Twelve pairs in 24 evenly spaced levels, with repulsive pairing

A grain has 24 twofold levels at ε₁, …, ε₂₄ = 0, 1, …, 23. With b_i† creating a pair in level i and n_i = b_i†b_i = 0 or 1, H = Σ 2ε_i n_i − Σ G_ij b_i†b_j, where G_ij = −1 for all i and j. Bound the lowest energy E of 24 electrons that are all paired (2,704,156 states).

After allowing for any numerical error, bounds are rounded outwards (lower ones down, upper ones up). Gaps come from the printed numbers.

The best single filling of twelve levels gives E ≤ 132 + 12 = 144. Second-order perturbation theory lowers that by 1²/2 + 1²/4 + 1²/4 + 1²/6 + … (144 terms) ≈ 8.073, to 135.927, which the bounds below show to be under E. ⟨H⟩ is linear in the positive matrix P_ij = ⟨b_i†b_j⟩ of trace 12, and a single pair's energies are ≥ 0.33, 2.38, 4.41, 6.44, …, so E ≥ 12·0.33 = 3.96. Yang's cap of 12·13/24 = 13/2 on P's eigenvalues gives E ≥ (13/2)·0.33 + (11/2)·2.38 ≥ 15.23.

Projected BCS gives E ≤ 140.555, a gain of 3.445 on the single filling, and gaps are shares of that. Minimizing ⟨H⟩ under more and more conditions that every state obeys (⪰ 0 marks a Gram matrix) gives lower bounds:
(1) P ⪰ 0, ⟨n_i⟩ ≤ 1 and Σ⟨n_i⟩ = 12 (300 moments, 80 ms): E ≥ 131.999, gap 248%. This optimum has |P(10,11)| = 0.17, above √((1 − ⟨n₁₀⟩)(1 − ⟨n₁₁⟩)) = √((1 − 1.00)(1 − 1.00)), which (2) forbids.
(2) Holes, ⟨b_i b_j†⟩ ⪰ 0 (300 moments, 0.1 s): E ≥ 140.302, gap 7.3%.
(3) Positive density matrices for all 276 sets of two levels (576 moments, 0.7 s): E ≥ 140.302, no gain to these digits.
(4) ⟨n_i n_j⟩ ⪰ 0 and Σ_j ⟨n_i n_j⟩ = 12⟨n_i⟩ (576 moments, 0.7 s): E ≥ 140.302, no gain to these digits. This optimum violates (5), with the eigenvalue −0.012 at k = 12.
(5) The 48 matrices ⟨m b_i†b_j + (1 − m) b_j b_i†⟩ ⪰ 0, with m = n_k or 1 − n_k and i, j ≠ k (576 moments, 2 s): E ≥ 140.302, no gain to these digits.
At (5), dropping (2) gives 140.185, (3) gives 140.302 and (4) gives 140.302.

Some of the moments at some of these optima (uncertified), beside the trial states':
optimum | (1) | (2) | (4) | projected BCS
⟨n₁⟩ | 1.00 | 1.00 | 1.00 | 1.00
⟨n₉⟩ | 1.00 | 0.99 | 0.99 | 0.99
⟨n₁₀⟩ | 1.00 | 0.98 | 0.98 | 0.99
⟨n₁₁⟩ | 1.00 | 0.98 | 0.98 | 0.99
⟨n₁₂⟩ | 1.00 | 0.96 | 0.96 | 0.98
⟨n₁₃⟩ | 0.00 | 0.04 | 0.04 | 0.02
⟨n₁₄⟩ | 0.00 | 0.02 | 0.02 | 0.01
⟨n₁₅⟩ | 0.00 | 0.02 | 0.02 | 0.01
⟨n₁₆⟩ | 0.00 | 0.01 | 0.01 | 0.01
⟨n₂₄⟩ | 0.00 | 0.004 | 0.004 | 0.004
P(12,1) | −0.10 | 0.01 | 0.01 | 0.01
P(12,11) | −0.13 | 0.03 | 0.03 | 0.02
P(12,13) | 0.00 | −0.16 | −0.16 | −0.05
P(12,14) | 0.00 | −0.09 | −0.09 | −0.05
P(12,24) | 0.00 | −0.02 | −0.02 | −0.03
P's top eigenvalue | 1.18 | 1.22 | 1.22 | 1.17

So E is 140.302 to 140.555, with the lower bound from step (2), whose own certificate isn't printed. Other sectors are bounded by separate runs of step (5) and of the trial states. With levels 12 and 13 blocked by single electrons (energy 11 + 12) and eleven pairs in the rest, the total is 141.031 to 141.169. Breaking that pair changes the energy by 0.476 to 0.867, against 1 without interaction. With levels 11 and 13 blocked by single electrons (energy 10 + 12) and eleven pairs in the rest, the total is 141.989 to 142.141. Breaking that pair changes the energy by 1.434 to 1.839, against 2 without interaction.